Two-sided bounds on the lowest ¹S level of the two-electron ion with Z = 0.97

Two electrons move in continuous space around a fixed nucleus of charge 0.97. In atomic units,
H = p₁²/2 + p₂²/2 − 0.97/r₁ − 0.97/r₂ + 1/r₁₂.
The ¹S sector has L = 0, even parity and symmetry in the positions of 1 and 2. Its continuum starts at E∞ = −0.47045, the 1s energy of the one-electron ion. Enclose its lowest level E₁, relative to the binding energy B₁ = E∞ − E₁.

Bounds and the final range are rounded outwards (lower ends down, upper ends up). Gaps, shortfalls and percentages come from the printed numbers, unless stated otherwise.

Dropping the repulsion. Removing the positive term 1/r₁₂ lowers every level and leaves the hydrogenic energies −0.47045/n₁² − 0.47045/n₂², of which those with both particles above 1s lie in the continuum. So E₁ ≥ −0.94090 (1s²), E₂ ≥ −0.58807 (1s2s) and E₃ ≥ −0.52273 (1s3s). These products are symmetrized. The radial functions begin 1s ∝ exp(−0.97r), 2s ∝ (1 − 0.485r) exp(−0.485r) and 3s ∝ (1 − 0.647r + 0.0697r²) exp(−0.3233r).

Bazley's projection. Part of the repulsion can be put back: summed over the lowest j of these states, Cauchy–Schwarz gives 1/r₁₂ ≥ Σ |m⟩(D⁻¹)ₘₙ⟨n| with Dₘₙ = ⟨m|r₁₂|n⟩. For 1s², 1s2s and 1s3s,
D ≈ [2.26, −0.657, −0.276; −0.657, 6.36, −1.88; −0.276, −1.88, 14.0],
D⁻¹ ≈ [0.460, 0.0522, 0.0161; 0.0522, 0.170, 0.0238; 0.0161, 0.0238, 0.0749],
whose diagonal keeps 76%, 76% and 73% of their mean repulsions 0.606, 0.225 and 0.102. Adding such a matrix, unrounded, to the j energies and diagonalizing gives the bounds below, for some of the j tried. States left out keep their energies, and are named in brackets where they set a bound.
j | up to | E₁ ≥ | E₂ ≥
1 | 1s² | −0.58807 (1s2s) | −0.52273 (1s3s)
2 | 1s2s | −0.52273 (1s3s) | −0.51019
3 | 1s3s | −0.51021 | −0.49986 (1s4s)
4 | 1s4s | −0.51020 | −0.48927 (1s5s)
5 | 1s5s | −0.51019 | −0.48352 (1s6s)
7 | 1s7s | −0.51018 | −0.47781 (1s8s)
9 | 1s9s | −0.51018 | −0.47516 (1s10s)
10 | 1s10s | −0.51018 | −0.47434 (1s11s)

Temple and Lehmann. Take the bound on E₂, rounded down, as ρ = −0.4744. No level lies between E₁ and ρ, so (H − E₁)(H + 0.4744) ≥ 0. Any ψ with ⟨H⟩ < −0.4744 and variance σ² then gives E₁ ≥ ⟨H⟩ − σ²/(−0.4744 − ⟨H⟩). Temple's bound uses the lowest Rayleigh–Ritz function, and Lehmann's the function that maximizes the right-hand side, among
ψ = P(Ω) exp(−0.97r₁ − 0.63r₂) + P(Ω − 2) exp(−2.1r₁ − 2.1r₂) + (1 ↔ 2),
where each P(n) is any polynomial of degree n in r₁, r₂, r₁₂ (absent for n < 0). For φ = exp(−0.97r₁ − 0.63r₂), with θᵢ the angle at particle i,
Hφ/φ ≈ −0.6689 − 0.34/r₂ + 1/r₁₂,
[H, r₁₂]φ/φ ≈ −2/r₁₂ + 0.97 cos θ₁ + 0.63 cos θ₂,
so a factor 1 + 0.5r₁₂ cancels φ's pole at r₁₂ = 0. The table gives the Ritz upper bound, that function's variance, the two lower bounds, and the gap from Lehmann to Ritz.
Ω | terms | Ritz | σ² | Temple | Lehmann | gap/B₁ | seconds
0 | 1 | −0.424 | 0.136 | – | – | – | 0.01
1 | 4 | −0.4839 | 0.00352 | −0.86 | −0.77 | 17 | 0.01
2 | 11 | −0.4869 | 0.00185 | −0.64 | −0.520 | 1.9 | 0.03
3 | 23 | −0.4875 | 2.62e-4 | −0.508 | −0.4926 | 0.30 | 0.06
5 | 69 | −0.48771 | 1.75e-5 | −0.4891 | −0.48784 | 0.0075 | 0.4
7 | 154 | −0.4877184 | 9.62e-7 | −0.487791 | −0.4877231 | 2.7e-4 | 2
9 | 290 | −0.48771870 | 6.47e-8 | −0.4877236 | −0.48771931 | 3.5e-5 | 7
Up to Ω = 0 the Ritz value exceeds −0.4744, so no lower bound is given. At Ω = 2, by the unrounded values, Lehmann gives up about 6.3e-4 in ⟨H⟩ to cut σ² from 0.00185 to 3.95e-4. Interval arithmetic certifies −0.48771931 ≤ E₁ ≤ −0.48771870, and the upper bound gives the scale B₁ ≈ 0.01727.

A certificate of 10 terms:
ψ = (1 + 0.36r₂ − 0.45r₁ + 0.35r₁₂ + 0.071r₁r₁₂ − 0.028r₁₂² + 0.011r₂³ − 0.0042r₁r₂² + 0.003r₂r₁₂²) exp(−0.97r₁ − 0.63r₂) + (0.19r₁₂) exp(−2.1r₁ − 2.1r₂) + (1 ↔ 2)
has ⟨H⟩ ≈ −0.4872 and σ² ≈ 2.06e-4. Subtracting 2.06e-4/0.0128 gives E₁ ≥ −0.504, which is 0.94 B₁ short of the upper bound. Refitting without each term in turn, with unrounded coefficients, multiplies the shortfall by 99, 4.6, 12, 21, 4.1, 2.1, 2.8, 1.2, 1.2, 1.6.

Lehmann's bound on E₁ at Ω = 5, with other proved values of ρ, each rounded down, and its shortfall from the upper bound −0.48771870:
level that ρ bounds, and how | ρ | E₁ ≥ | shortfall/B₁
E₂, Bazley, j = 5 | −0.48352 | −0.48812 | 0.023
E₂, as above | −0.4744 | −0.48784 | 0.0070

What mattered for E₁. With the space at Ω = 5 restricted in one way at a time, the unrounded bounds lie this far from the unrounded Ritz value at Ω = 9, in units of B₁:
restriction | terms | Ritz above | Lehmann below
full space | 69 | 3.4e-4 | 0.0066
without exp(−2.1r₁ − 2.1r₂) | 56 | 4.8e-4 | 0.064
no r₁₂ in P | 27 | 0.69 | 1200
even powers of r₁₂ in P | 42 | 0.048 | 36
P linear in r₁₂ | 46 | 0.0010 | 0.46
P quadratic in r₁₂ | 58 | 3.6e-4 | 0.024
exact cusps for each exponential | 44 | 7.1e-4 | 0.032

Uncertified moments of three trial functions for E₁, where a cusp is the mean logarithmic slope of ψ at contact:
function | Ritz, Ω = 2 | Lehmann, Ω = 2 | Ritz, Ω = 9
⟨r₁⟩ = ⟨r₂⟩ | 2.746 | 2.620 | 2.949
⟨r₁₂⟩ | 4.453 | 4.208 | 4.841
⟨1/r₁₂⟩ | 0.2990 | 0.3109 | 0.2874
cusp in r₁ (Kato's value: −0.97) | −0.9495 | −0.9683 | −0.9700
cusp in r₁₂ (Kato's value: 0.5) | 0.390 | 0.449 | 0.500

Bazley's slack. At j = 10, with an eigenvector of about 0.871 1s² − 0.488 1s2s − 0.042 1s3s − 0.027 1s4s + …, the bound E₁ ≥ −0.51018 falls short of the best upper bound by 1.3 B₁. By the unrounded bounds, adding the single state 2s² recovers 0.017% of the shortfall, 2p² 6.5%, 2s3s 0.013%, 2p3p 1.0%, 3s² 0.0018% and 3p² 0.050%. These gains needn't add, and these states together recover 9.0%.

What follows. Far out, the outer electron feels a net Coulomb repulsion, yet Ω = 1 already proves binding, and B₁ is 3.67% of |E∞|. These bounds don't exclude a second ¹S level, which would be bound by at most 0.00389. One unit of energy is about 27.211 eV, and the approximate values come from the lower ends. The last 3 columns show how far each lower bound falls short of the best upper one, divided by that level's scale.
k | Bₖ | ≈ Bₖ in eV | no repulsion | Bazley | Lehmann
1 | 0.01726870 to 0.01726931 | 0.470 | 26 | 1.3 | 3.5e-5